Bounds on the magnetization curve of the spin-3/2 Heisenberg antiferromagnet on the ruby lattice, J = (1, 1/3)

Spins 3/2 sit on the infinite ruby lattice (3.4.6.4). Its 2D cell has six sites (A1 to A6), and A4(0,1) is A4 shifted by (0,1) cells. Each cell's twelve bonds form two symmetry classes:
class 1, J₁ = 1: A1–A3, A1–A6, A2–A4, A2–A5, A3–A6, A4–A5 (making triangles)
class 2, J₂ = 1/3: A1–A2, A1–A4(0,1), A2–A3(−1,0), A3–A5(0,1), A4–A6(−1,0), A5–A6 (making hexagons)
H = Σ J Sᵢ·Sⱼ − h Σ Sᶻᵢ counts each bond once, with ħ = 1. Bound the ground-state energy per site e at every h ≥ 0, and the field h* at which all spins become polarized.

Decimal bounds and ranges are rounded outwards (lower ends down, upper ends up). Gaps come from the rounded bounds.

Let c₁, c₂ be the mean of ⟨S·S⟩ over each class, and m that of ⟨Sᶻ⟩. Then e = c₁ + (1/3)c₂ − hm. A piece with total spin T has Tᶻ ≤ T, so any rising line under its levels, plotted against T, is an operator inequality in Tᶻ. Averaged over the piece's symmetry copies, it holds for these means in any state. S₁, S₂, … are a piece's spins as listed, and a sum of spins shares its letter with its quantum number.

The bond A1–A3 has levels −15/4, −11/4, −3/4, 9/4 at T = 0, 1, 2, 3, so c₁ ≥ max[−15/4, 2m − 15/4, 4m − 19/4, 6m − 27/4].
The bond A1–A2 likewise gives c₂ ≥ max[−15/4, 2m − 15/4, 4m − 19/4, 6m − 27/4].
(a) On the triangle {A1, A3, A6}, T = S₁+S₂+S₃ gives S₁·S₂ + S₁·S₃ + S₂·S₃ = (1/2)T(T+1) − 45/8. Its lowest level for each T is −21/4, −15/4, −5/4, 9/4, 27/4 at T = 1/2, 3/2, 5/2, 7/2, 9/2, and Tᶻ averages to 3m. So
  3c₁ ≥ max[−21/4, (9/2)m − 6, (15/2)m − 15/2, (21/2)m − 10, (27/2)m − 27/2].
(b) On the 5-site piece {A1, A2, A4(0,1), A3, A6}, K = S₄+S₅, L = S₂+S₃+K and T = S₁+L give 4S₁·L + 3S₄·S₅ = 2T(T+1) − 2L(L+1) + (3/2)K(K+1) − 75/4. Its lowest level for each T is −117/4, −141/4, −153/4, −153/4, −141/4, −53/4, 51/4, 171/4 at T = 1/2, 3/2, 5/2, 7/2, 9/2, 11/2, 13/2, 15/2, and Tᶻ averages to 5m. So
  11c₁ + 8c₂ ≥ max[−153/4, 15m − 195/4, 110m − 537/4, 130m − 625/4, 150m − 729/4].

Minimizing e under these, with c₁ ≤ 9/4, c₂ ≤ 9/4 and |m| ≤ 3/2, gives a broken line:
h | optimal c₁, c₂ | optimal m | e ≥
0 to 13/16 | −7/4, −19/8 | 1/6 | −61/24 − (1/6)h
13/16 to 13/6 | −71/52, −151/52 | 11/26 | −7/3 − (11/26)h
13/6 to 23/6 | −5/4, −11/4 | 1/2 | −13/6 − (1/2)h
23/6 to 29/6 | −5/12, −17/12 | 5/6 | −8/9 − (5/6)h
29/6 to 11/2 | 1/6, −3/4 | 1 | −1/12 − h
11/2 to 13/2 | 3/4, 1/4 | 7/6 | 5/6 − (7/6)h
above 13/2 | 9/4, 9/4 | 3/2 | 3 − (3/2)h
As e is concave in h, and its slope is at least −3/2, only the corners need proof, each by a positive combination of the inequalities. For example:
  h = 0: e = (13/24)c₁ + (1/24)(11c₁ + 8c₂) ≥ −91/96 − 51/32 = −61/24
  h = 23/6: e = (1/3)(c₂ − 4m) + (1/2)(2c₁ − 5m) ≥ −19/12 − 5/2 = −49/12
  h = 13/2: e = (1/3)(c₂ − 6m) + (1/2)(2c₁ − 9m) ≥ −9/4 − 9/2 = −27/4

Trial states give upper bounds. In the cone state the spins have azimuth 0° at A1, 180° at A2, 120° at A3, 300° at A4, 60° at A5, 240° at A6, advancing by 120° and 240° per cell along the axes, and one polar angle θ. So e ≤ −(15/8) sin²θ + 3 cos²θ − (3/2)h cos θ, which is least at cos θ = (2/13)h, up to 1.
State 1 has all spins up: c₁ = 9/4, c₂ = 9/4 and m = 3/2, so e ≤ 3 − (3/2)h.

The pieces are added one at a time below. Gaps are relative to 1.875, the size of the trial energy at h = 0. The last column is what the inequalities allow once e is at most the trial energy, before that is rounded.
h | e ≥ from bonds | with (a) | with (b) | e ≤ | gap | m over its saturated value
0 | −5.000 | −3.000 | −2.542 | −1.875 (cone) | 36% | ≤ 0.39
1 | −5.000 | −3.056 | −2.757 | −1.990 (cone) | 41% | ≤ 0.50
2 | −5.000 | −3.223 | −3.180 | −2.336 (cone) | 45% | ≤ 0.61
3 | −5.167 | −3.667 | −3.667 | −2.913 (cone) | 40% | 0.08 to 0.72
4 | −5.667 | −4.223 | −4.223 | −3.721 (cone) | 27% | 0.21 to 0.81
5 | −6.167 | −5.084 | −5.084 | −4.759 (cone) | 17% | 0.38 to 0.89
6 | −7.000 | −6.167 | −6.167 | −6.028 (cone) | 7.4% | 0.63 to 0.97

Above h = 13/2 the lower bound equals the polarized state's energy, so h* ≤ 13/2 = 6.5. The cone is lower than that state up to h = 13/2. So h* = 13/2 exactly.